Four bosons in a double well, in one dimension

Four bosons (ħ = m = 1) move in the continuum on the whole line, in the potential v(x) = −5 exp(−(x + 1)²) − 5 exp(−(x − 1)²). They have the Rydberg-dressed repulsion w(r) = 1/[1 + (r/2)⁶]. E is the lowest level, and E′ the second level.

Bounds, including those on v and orbital energies, are rounded outwards (lower ones down, upper ones up). Gaps come from the printed numbers.

Cutting the line at ±8 with Neumann conditions can only lower E, and v ≥ −0.001 outside. With one, two, three or four particles out there, their repulsion dropped and the rest bounded as below, the energy is at least −10.085 − 0.001 = −10.086, −7.529 − 2 × 0.001 = −7.531, −4.176 − 3 × 0.001 = −4.179 or −4 × 0.001 = −0.004. So a lower bound for |x| < 8 holds on the whole line, up to −10.086.

Inside the cuts, orbitals 1 to 4 have energies of at least −4.176, −3.599, −1.978, −0.802. Dropping w gives E ≥ −4 × 4.176 = −16.704.

A preliminary trial state gives E ≤ −11.88. Bazley's inequality w ≥ P[P(w + c)⁻¹P]⁻¹P − c holds for any projection P and shift c > 0. If P keeps the orbital products with energy under the cutoff −11.88 + 6c, all others stay at or above −11.88, and a finite matrix gives the bound. Projected singly, the pairs in the orbitals (1,1,1,1), even or odd under exchange, would trade means for harmonic means:
pair | number | ⟨w⟩ | 1/⟨1/(w + 0.15)⟩ − 0.15
(1,1) even | 6 | 0.868 | 0.752
First order is about −16.704 + 6 × 0.868 ≈ −11.496. The cutoff −10.98 keeps 35 states and gives −11.936. The best trial state's main configurations in the first eight orbitals have these uncertified weights.
orbitals | energy | in that matrix's lowest state | in the best trial state
(1,1,1,1) | −4 × 4.176 = −16.704 | 0.7522 | 0.7639
(1,1,1,3) | −3 × 4.176 − 1.978 = −14.506 | 0.1149 | 0.1090
(1,1,2,2) | −2 × 4.176 − 2 × 3.599 = −15.550 | 0.1052 | 0.1004
(2,2,2,2) | −4 × 3.599 = −14.396 | 0.0110 | 0.0093
(1,1,2,4) | −2 × 4.176 − 3.599 − 0.802 = −12.753 | 0.0062 | 0.0070
(1,1,3,3) | −2 × 4.176 − 2 × 1.978 = −12.308 | 0.0059 | 0.0053
(1,2,2,3) | −4.176 − 2 × 3.599 − 1.978 = −13.352 | 0.0026 | 0.0019
all others | – | 0.0020 | 0.0032

Rayleigh–Ritz with walls at ±8 gives upper bounds, and gaps are relative to w's effect, 4.82.
c | cutoff | Neumann states | lower | upper | gap | time
0.15 | −10.98 | 35 | −11.936 | −11.882 | 1.1% | 30 ms
0.5 | −8.88 | 85 | −11.8936 | −11.8848 | 0.18% | 40 ms
1 | −5.88 | 292 | −11.8874 | −11.8854 | 0.041% | 80 ms
1.5 | −2.88 | 796 | −11.88657 | −11.88557 | 0.021% | 0.28 s
So −11.88657 ≤ E ≤ −11.88557. Removing particles in turn leaves three particles in [−10.08496, −10.08460], costing 1.80061 to 1.80197, then two particles in [−7.52872, −7.52871], costing 2.55588 to 2.55625, then one particle in [−4.17532, −4.17531], costing 3.35339 to 3.35341.

The same method encloses the other states.
state | bound without w (inside the cuts) | main orbitals and weight | lower | upper | minus E
second level | −16.127 | (1,1,1,2), 64% | −11.05798 | −11.05713 | [0.82759, 0.82944]
third level | −15.550 | (2,2,2,2), 55% | −10.6523 | −10.6509 | [1.23327, 1.23567]

Other repulsions give:
w | E | E′ − E
0.1/[1 + (r/2)⁶] | [−16.18391, −16.18389] | [0.60778, 0.60782]
0.25/[1 + (r/2)⁶] | [−15.42086, −15.42080] | [0.65473, 0.65487]
0.5/[1 + (r/2)⁶] | [−14.18757, −14.18729] | [0.72677, 0.72730]
1.5/[1 + (r/2)⁶] | [−9.8311, −9.8274] | [0.8174, 0.9411]